Is the CCSD density matrix that of any state? GeH₃⁺ with Ge–H at 2.6 Å, (6e, 7o)

The model geometry is planar D3h, with these bond lengths in Å: each Ge–H 1.53. From there Ge–H1, Ge–H2 and Ge–H3 are set to 2.6 Å, the pieces moving rigidly. H is the Coulomb Hamiltonian of 6 electrons in the 7 natural orbitals of a ¹A₁ CASSCF/cc-pVDZ solution, with 14 inner orbitals (7 a₁, 1 a₂, 3 b₁, 3 b₂) kept full. This finite model is defined by its integrals in double precision, and its lower bounds say nothing about the continuum.

Orbitals (C2v labels; main atomic weights):
1 (a₁): Ge 4s
2 (a₁): σ(Ge–H1); H1 1s 43%, Ge 4p 35%
3 (b₂): σ(Ge–H2, Ge–H3); H2/H3 1s 65%, Ge 4p 35%
4 (a₁): σ*(Ge–H); H 1s 95%
5 (a₁): σ*(Ge–H1); Ge 4p 64%, H1 1s 23%
6 (b₂): σ*(Ge–H2, Ge–H3); Ge 4p 64%, H2/H3 1s 35%
7 (b₁): Ge 4pπ

The determinant Φ with occupations |2220000⟩ lies at −2076.3806 hartree. E is H's lowest singlet eigenvalue, in millihartree (mEh) from there, and −E will be called the correlation energy. Which positivity conditions do the CCSD moments break, and does that take the CCSD energy below E?

Energy bounds are rounded outwards (lower ones down, upper ones up), and the Hartree–Fock, MP2, CCSD and CCSD(T) energies towards E. The bounds' gaps, and the percentages that follow, come from the printed numbers.

⟨H⟩ is linear in the one- and two-electron density matrices (the moments), so its minimum under conditions that every state obeys is a lower bound, here certified in interval arithmetic. The minimizing moments are called the optimum. With annihilators a, occupations n = a†a and their total N, ⟨B†B⟩ ≥ 0 for any linear combination B of monomials aa (D), a†a† (Q) or a†a (G). For aaa (T1) or a†aa (T2), the three-electron terms cancel in ⟨B†B + BB†⟩ ≥ 0. The moments are spin-invariant, and obey the sum rules ⟨X(N − 6)⟩ = ⟨XS_z⟩ = 0 for X = 1 or a†a.

Full CI (152 ¹A₁ functions) gives a state Ψ with the leading weights |2220000⟩ 0.550, |2202000⟩ 0.089, |2022000⟩ 0.089, |2111010⟩ 0.073, |2201100⟩ 0.036, |2021100⟩ 0.036. Ψ proves E ≤ −207.839 and is numerically exact, so a lower bound's gap to that is its own slack. MP2, CCSD (iterated from the CISD amplitudes) and CCSD(T) are floating-point values for the same H, on the restricted Hartree–Fock solution that Φ relaxes to. Its HOMO–LUMO gap is 0.25 hartree. In mEh from Φ, it lies at −11.920, MP2 at −110.088, CCSD at −184.958 and CCSD(T) at −198.781.

The CCSD moments are symmetrized matrix elements between its left (Λ) and right states. They obey the sum rules and give its energy, but since the two states differ, squares need not be positive. Like the optima, they are uncertified. In this selection, n with no arrow counts both spins, and S is an orbital's spin.
rounded mean of | Ψ | CCSD | DQG+T1+T2 | DQG
n₁ | 1.939 | 1.941 | 1.935 | 1.895
n₂, n₃ | 1.527 | 1.647 | 1.526 | 1.552
n₄ | 0.626 | 0.483 | 0.626 | 0.580
n₅, n₆ | 0.175 | 0.128 | 0.178 | 0.185
n₇ | 0.030 | 0.024 | 0.032 | 0.052
a†₄↑a†₄↓a₂↓a₂↑ | −0.236 | −0.235 | −0.235 | −0.263
a†₇↑a†₇↓a₁↓a₁↑ | −0.116 | −0.106 | −0.115 | −0.147
a†₅↑a†₅↓a₂↓a₂↑ | −0.099 | −0.101 | −0.101 | −0.140
S₂·S₃ | −0.059 | −0.055 | −0.060 | −0.057
S₄·S₅ | −0.058 | −0.058 | −0.059 | −0.057

An eigenvalue is the least value of a condition's mean square over B with coefficients of norm 1. For the CCSD moments:
condition | eigenvalue | its operator B
D | −0.0036 | 0.69 a₅↓a₅↑ + 0.69 a₆↓a₆↑ − 0.11 a₇↓a₇↑ + 0.10 a₂↓a₂↑ + 0.10 a₃↓a₃↑ + …
Q | −0.00069 | 0.70 a†₁↑a†₃↓ − 0.70 a†₁↓a†₃↑ + …
G | −0.0024 | 0.50 a†₂↑a₆↑ + 0.50 a†₂↓a₆↓ + 0.50 a†₃↑a₅↑ + 0.50 a†₃↓a₅↓ + …
T1 | −0.0017 | 0.65 a₅↑a₂↓a₂↑ − 0.41 a₆↑a₃↓a₂↑ + 0.30 a₆↓a₃↑a₂↑ + 0.26 a₅↑a₄↓a₄↑ − 0.24 a₄↓a₂↑a₁↑ + …
T2 | −0.0098 | 0.40 n₄↓a₄↑ + 0.35 n₅↓a₄↑ + 0.35 n₆↓a₄↑ + 0.23 a†₄↓a₂↓a₂↑ + 0.23 a†₄↓a₃↓a₃↑ + …

CCSD violates D, for example on orbitals 2 [σ(Ge–H1)], 3 [σ(Ge–H2, Ge–H3)], 5 [σ*(Ge–H1)] and 6 [σ*(Ge–H2, Ge–H3)]. Take B₁ = a₃↑a₂↑ and B₂ = a₆↑a₅↑.
rounded mean of | Ψ | CCSD
B₁†B₁ = n₂↑n₃↑ | 0.57080 | 0.64900
B₂†B₂ = n₅↑n₆↑ | 0.00721 | 0.00146
B₁†B₂ = a†₂↑a†₃↑a₆↑a₅↑ | 0.03613 | 0.03238
In the last column the cross term's size exceeds the Cauchy–Schwarz limit √(0.64900×0.00146) = 0.03078. For B = B₁ − 17B₂, ⟨B†B⟩ = 0.64900 + 289×0.00146 − 34×0.03238 = −0.02998, against 1.42607 in Ψ.

CCSD violates G, for example on orbitals 2 [σ(Ge–H1)], 3 [σ(Ge–H2, Ge–H3)], 4 [σ*(Ge–H)] and 6 [σ*(Ge–H2, Ge–H3)]. Take B₁ = a†₄↑a₃↓, B₂ = a†₃↑a₄↓ and B₃ = a†₂↑a₆↓.
rounded mean of | Ψ | CCSD
B₁†B₁ = n₃↓(1−n₄↑) = n₃↓ − n₃↓n₄↑ | 0.62128 | 0.70127
B₂†B₂ = (1−n₃↑)n₄↓ = n₄↓ − n₃↑n₄↓ | 0.17090 | 0.11928
B₃†B₃ = (1−n₂↑)n₆↓ = n₆↓ − n₂↑n₆↓ | 0.04805 | 0.02371
B₁†B₂ = a†₃↓a₄↑a†₃↑a₄↓ = −a†₃↑a†₃↓a₄↓a₄↑ | 0.23624 | 0.23500
B₁†B₃ = a†₃↓a₄↑a†₂↑a₆↓ = −a†₂↑a†₃↓a₆↓a₄↑ | 0.11580 | 0.11471
B₂†B₃ = a†₄↓a₃↑a†₂↑a₆↓ = −a†₂↑a†₄↓a₆↓a₃↑ | 0.05353 | 0.05285
For B = B₁ + 6B₂ − 18B₃, the last column gives ⟨B†B⟩ = 0.70127 + 36×0.11928 + 324×0.02371 + 12×0.23500 − 36×0.11471 − 216×0.05285 = −0.04777, against 9.44548 in Ψ.

CCSD violates T1, for example on orbitals 1 [Ge 4s], 4 [σ*(Ge–H)], 5 [σ*(Ge–H1)], 6 [σ*(Ge–H2, Ge–H3)] and 7 [Ge 4pπ]. Take B₁ = a₇↑a₅↓a₅↑, B₂ = a₇↑a₆↓a₆↑, B₃ = a₇↑a₄↓a₁↑ and B₄ = a₇↑a₁↓a₁↑ (braces are anticommutators).
rounded mean of | Ψ | CCSD
{B₁†, B₁} = n₅↑n₅↓n₇↑ + (1−n₅↑)(1−n₅↓)(1−n₇↑) = 1 − n₅↑ − n₅↓ − n₇↑ + n₅↑n₅↓ + n₅↑n₇↑ + n₅↓n₇↑ | 0.84115 | 0.87824
{B₂†, B₂} = n₆↑n₆↓n₇↑ + (1−n₆↑)(1−n₆↓)(1−n₇↑) | 0.84115 | 0.87824
{B₃†, B₃} = n₁↑n₄↓n₇↑ + (1−n₁↑)(1−n₄↓)(1−n₇↑) | 0.01157 | 0.01617
{B₄†, B₄} = n₁↑n₁↓n₇↑ + (1−n₁↑)(1−n₁↓)(1−n₇↑) | 0.00927 | 0.00580
{B₁†, B₂} = [n₇↑ + (1−n₇↑)]a†₅↑a†₅↓a₆↓a₆↑ = a†₅↑a†₅↓a₆↓a₆↑ | 0.00985 | 0.01282
{B₁†, B₃} = [n₇↑ + (1−n₇↑)]a†₅↑a†₅↓a₄↓a₁↑ = a†₅↑a†₅↓a₄↓a₁↑ | −0.00257 | −0.00386
{B₁†, B₄} = [n₇↑ + (1−n₇↑)]a†₅↑a†₅↓a₁↓a₁↑ = a†₅↑a†₅↓a₁↓a₁↑ | −0.05105 | −0.05063
{B₂†, B₃} = [n₇↑ + (1−n₇↑)]a†₆↑a†₆↓a₄↓a₁↑ = a†₆↑a†₆↓a₄↓a₁↑ | −0.00257 | −0.00386
{B₂†, B₄} = [n₇↑ + (1−n₇↑)]a†₆↑a†₆↓a₁↓a₁↑ = a†₆↑a†₆↓a₁↓a₁↑ | −0.05105 | −0.05063
{B₃†, B₄} = [n₁↑n₇↑ − (1−n₁↑)(1−n₇↑)]a†₄↓a₁↓ = −(1 − n₁↑ − n₇↑)a†₄↓a₁↓ | −0.00258 | −0.00097
For B = B₁ + B₂ + B₃ + 17B₄, the last column gives ⟨B†B + BB†⟩ = 0.87824 + 0.87824 + 0.01617 + 289×0.00580 + 2×0.01282 − 2×0.00386 − 34×0.05063 − 2×0.00386 − 34×0.05063 − 34×0.00097 = −0.01677, against 0.82320 in Ψ.

CCSD violates T2, for example on orbitals 1 [Ge 4s], 2 [σ(Ge–H1)], 3 [σ(Ge–H2, Ge–H3)], 4 [σ*(Ge–H)], 5 [σ*(Ge–H1)], 6 [σ*(Ge–H2, Ge–H3)] and 7 [Ge 4pπ]. Take B₁ = a†₃↓a₇↑a₆↑, B₂ = a†₂↓a₇↑a₅↑, B₃ = a†₄↓a₇↑a₄↑ and B₄ = a†₄↓a₇↑a₁↑.
rounded mean of | Ψ | CCSD
{B₁†, B₁} = (1−n₃↓)n₆↑n₇↑ + n₃↓(1−n₆↑)(1−n₇↑) = n₃↓ − n₃↓n₆↑ − n₃↓n₇↑ + n₆↑n₇↑ | 0.71296 | 0.77854
{B₂†, B₂} = (1−n₂↓)n₅↑n₇↑ + n₂↓(1−n₅↑)(1−n₇↑) | 0.71296 | 0.77854
{B₃†, B₃} = n₄↑(1−n₄↓)n₇↑ + (1−n₄↑)n₄↓(1−n₇↑) | 0.08769 | 0.08074
{B₄†, B₄} = n₁↑(1−n₄↓)n₇↑ + (1−n₁↑)n₄↓(1−n₇↑) | 0.00485 | 0.00149
{B₁†, B₂} = −[n₇↑ + (1−n₇↑)]a†₂↓a†₆↑a₅↑a₃↓ = −a†₂↓a†₆↑a₅↑a₃↓ | 0.01727 | 0.01630
{B₁†, B₃} = −[n₇↑ + (1−n₇↑)]a†₄↓a†₆↑a₄↑a₃↓ = −a†₄↓a†₆↑a₄↑a₃↓ | 0.01228 | −0.00053
{B₁†, B₄} = [n₇↑ + (1−n₇↑)]a†₄↓a†₆↑a₃↓a₁↑ = a†₄↓a†₆↑a₃↓a₁↑ | 0.01491 | 0.02187
{B₂†, B₃} = −[n₇↑ + (1−n₇↑)]a†₄↓a†₅↑a₄↑a₂↓ = −a†₄↓a†₅↑a₄↑a₂↓ | −0.01228 | 0.00053
{B₂†, B₄} = [n₇↑ + (1−n₇↑)]a†₄↓a†₅↑a₂↓a₁↑ = a†₄↓a†₅↑a₂↓a₁↑ | −0.01491 | −0.02187
{B₃†, B₄} = [(1−n₄↓)n₇↑ − n₄↓(1−n₇↑)]a†₄↑a₁↑ = −(n₄↓ − n₇↑)a†₄↑a₁↑ | 0.00115 | −0.00547
For B = B₁ − B₂ − 2B₃ − 29B₄, the last column gives ⟨B†B + BB†⟩ = 0.77854 + 0.77854 + 4×0.08074 + 841×0.00149 − 2×0.01630 + 4×0.00053 − 58×0.02187 + 4×0.00053 − 58×0.02187 − 116×0.00547 = −0.06667, against 4.12659 in Ψ.

The lower bounds L are:
conditions | L | gap over −E | seconds
DQ | −566.600 | 173% | 0.06
DQG | −225.938 | 8.7% | 0.1
DQG+T1 | −217.122 | 4.5% | 0.2
DQG+T1+T2 | −209.027 | 0.57% | 1
Each comes with an identity ⟨H⟩ − L = a sum of squares, which holds for any moments that obey the sum rules. Split by condition, the certificates found give, in mEh:
certificate | moments | D | Q | G | T1 | T2 | rounding | ⟨H⟩ − L
DQ | Ψ | 266.157 | 92.602 | – | – | – | 0.002 | 358.761
DQ | CCSD | 298.275 | 83.366 | – | – | – | 0.001 | 381.642
DQG | Ψ | 4.594 | 4.414 | 9.089 | – | – | 0.002 | 18.099
DQG | CCSD | 11.323 | 10.338 | 19.318 | – | – | 0.001 | 40.980
DQG+T1 | Ψ | 1.008 | 1.031 | 3.035 | 4.208 | – | 0.001 | 9.283
DQG+T1 | CCSD | 6.015 | 1.167 | 13.905 | 11.078 | – | −0.001 | 32.164
DQG+T1+T2 | Ψ | 0.259 | 0.034 | 0.080 | 0.144 | 0.670 | 0.001 | 1.188
DQG+T1+T2 | CCSD | 5.161 | 0.510 | 1.311 | 2.296 | 14.791 | 0.000 | 24.069

CCSD is at least 22.881 mEh above E (about 11% of −E), although no state has its moments. CCSD(T) is at least 9.058 mEh above E (about 4.4% of −E). MP2 is at least 97.751 mEh above E (about 47% of −E).